Density-matrix conditions for the dication of heptalene in the Hubbard model

The neutral parent is C₁₂H₁₀, with the SMILES C1=CC=C2C=CC=CC=C2C=C1. Its 12 carbons, numbered in that order, have one π orbital each, and the 13 bonds are 1–2–…–12, 1–12 and 4–10. The Hamiltonian is H = −t Σ hᵢⱼ + U Σ nᵢ↑nᵢ↓, where hᵢⱼ = Σσ (c†ᵢσ cⱼσ + h.c.) hops along a bond. Here t = 1 and U = 2, so energies are in units of t.

We bound E₀, the lowest energy of this finite lattice model with 10 π electrons and any spin, by minimizing ⟨H⟩ under conditions that every two-electron density matrix obeys. The dual solutions are verified in interval arithmetic.

Bounds are rounded outwards (lower ones down, upper ones up). Gaps, gains and their percentages come from the printed numbers.

The Hückel levels are −2.278, −1.732, −1.481, −1.317, −1, 0, 0.311, 0.705, 1, 1.732, 1.891 and 2.170, so 10 free electrons close a shell below a gap of 1.000. The best determinant found gives E₀ ≤ −11.4442 and a Lanczos vector of spin 0 over 627,264 determinants gives E₀ ≤ −12.1282, a correlation energy of 0.6840.

Averaged over spin rotations and the four permutations of the atoms that preserve H, the one- and two-electron density matrices have 1431 distinct entries, which fix ⟨H⟩ and are tied by ⟨Σnᵢ⟩ = 10 and ⟨c†c(Σnᵢ − 10)⟩ = 0. Condition D asks for ⟨A†A⟩ ≥ 0 for every combination A of products cc, which gives blocks of 78 singlet and 66 triplet pairs. Alone, it lets all 45 electron pairs take the ground state of two electrons with the one-body terms divided by 9. That energy is at least −0.4704 for a singlet and −0.4457 for a triplet, so E₀ ≥ 45×(−0.4704) = −21.1680. This puts 8.93 electrons in one orbital.

Q does the same for c†c†, and G for c†c less a constant, with 144 charge and 144 spin operators. T1 and T2 ask for ⟨A†A + AA†⟩ ≥ 0 with A made of ccc or of c†cc, in which three-electron terms cancel. Here their terms lie on at most two atoms or on one of the 16 connected triples. Symmetry splits the blocks further.

conditions | largest block | seconds | E₀ ≥ | gap/correlation energy
DQ | 25 | 2.7 | −13.740 | 236%
DG | 38 | 12 | −12.325 | 29%
DQG | 38 | 14 | −12.2761 | 22%
DQG + T1 | 42 | 17 | −12.2572 | 19%
DQG + T2 terms within a bond | 38 | 14 | −12.2761 | 22%
DQG + T2 terms on any two atoms | 106 | 19 | −12.2419 | 17%
DQG + T1 + T2 | 130 | 30 | −12.2000 | 10%

The optima found violate the missing conditions by these lowest eigenvalues, for A with a unit vector of coefficients over distinct products of spin orbitals.

optimum | Q (singlet, triplet) | G (charge, spin) | T1 (spin ½, 3/2) | T2 (spin ½, 3/2)
D | −3.6, −3.6 | −6.0, −36 | −3.0, −2.0 | −14, −14
DQ | imposed | −0.26, −0.30 | −0.075, −0.017 | −0.34, −0.27
DG | −0.062, −0.00080 | imposed | −0.020, ≥ 0 | −0.021, −0.0045
DQG | imposed | imposed | −0.0041, ≥ 0 | −0.0098, −0.0035
DQG + T1 | imposed | imposed | imposed | −0.0073, −0.0036

A most violated T2 operator at the DQG optimum has 5%, 74% and 21% of its weight on one, two and three atoms. Of the 0.0761 that T1 and T2 gain together, T1 alone brings 25% and T2 within bonds 0%. Taking one block out of DQG lowers its unrounded bound by 0.323 for G's spin block, 0.110 for D's singlets, 0.090 for G's charge block, 0.049 for Q's singlets and 0.037 for D's triplets, and by under 0.001 for Q's triplets. Some of the uncertified optimal moments compare with the symmetry-averaged trial state's as follows.

moment | DQ | DQG | all five | trial state
⟨n₁⟩ | 0.819 | 0.809 | 0.808 | 0.805
⟨n₂⟩ | 0.850 | 0.855 | 0.857 | 0.859
⟨n₃⟩ | 0.815 | 0.813 | 0.813 | 0.812
⟨n₄⟩ | 0.851 | 0.853 | 0.852 | 0.851
⟨n₁↑n₁↓⟩ | 0.033 | 0.098 | 0.103 | 0.107
⟨n₂↑n₂↓⟩ | 0.044 | 0.114 | 0.121 | 0.126
⟨n₃↑n₃↓⟩ | 0.033 | 0.094 | 0.101 | 0.107
⟨n₄↑n₄↓⟩ | 0.045 | 0.118 | 0.129 | 0.136
⟨h₁₂⟩ | 1.170 | 1.180 | 1.182 | 1.185
⟨h₂₃⟩ | 1.245 | 1.252 | 1.265 | 1.279
⟨h₃₄⟩ | 1.020 | 1.032 | 1.038 | 1.036
⟨h₄,₁₀⟩ | 0.931 | 0.955 | 0.968 | 0.970
⟨S₁·S₂⟩ | −0.411 | −0.205 | −0.196 | −0.191
⟨S₂·S₃⟩ | −0.459 | −0.232 | −0.229 | −0.229
⟨S₃·S₄⟩ | −0.314 | −0.150 | −0.147 | −0.141
⟨S₄·S₁₀⟩ | −0.257 | −0.124 | −0.124 | −0.121
natural occupation 4 | 1.946 | 1.931 | 1.935 | 1.945
natural occupation 5 | 1.841 | 1.869 | 1.895 | 1.929
natural occupation 6 | 0.054 | 0.076 | 0.066 | 0.050
natural occupation 7 | 0.054 | 0.064 | 0.054 | 0.047

As U varies, the first three rungs give these lower bounds.

U | best determinant | trial spin | E₀ ≤ | DQ | DG | DQG | last gap/correlation energy
−4 | −25.326 | 0 | −27.160 | −181.184 | −27.697 | −27.648 | 27%
1 | −13.530 | 0 | −13.705 | −14.354 | −13.752 | −13.741 | 21%
2 | −11.4442 | 0 | −12.1282 | −13.740 | −12.325 | −12.2761 | 22%
4 | −7.746 | 0 | −9.839 | −13.109 | −10.599 | −10.414 | 27%
8 | −5.129 | 0 | −7.497 | −12.585 | −9.316 | −8.919 | 60%
16 | −4.416 | 0 | −5.901 | −12.231 | −8.629 | −8.087 | 147%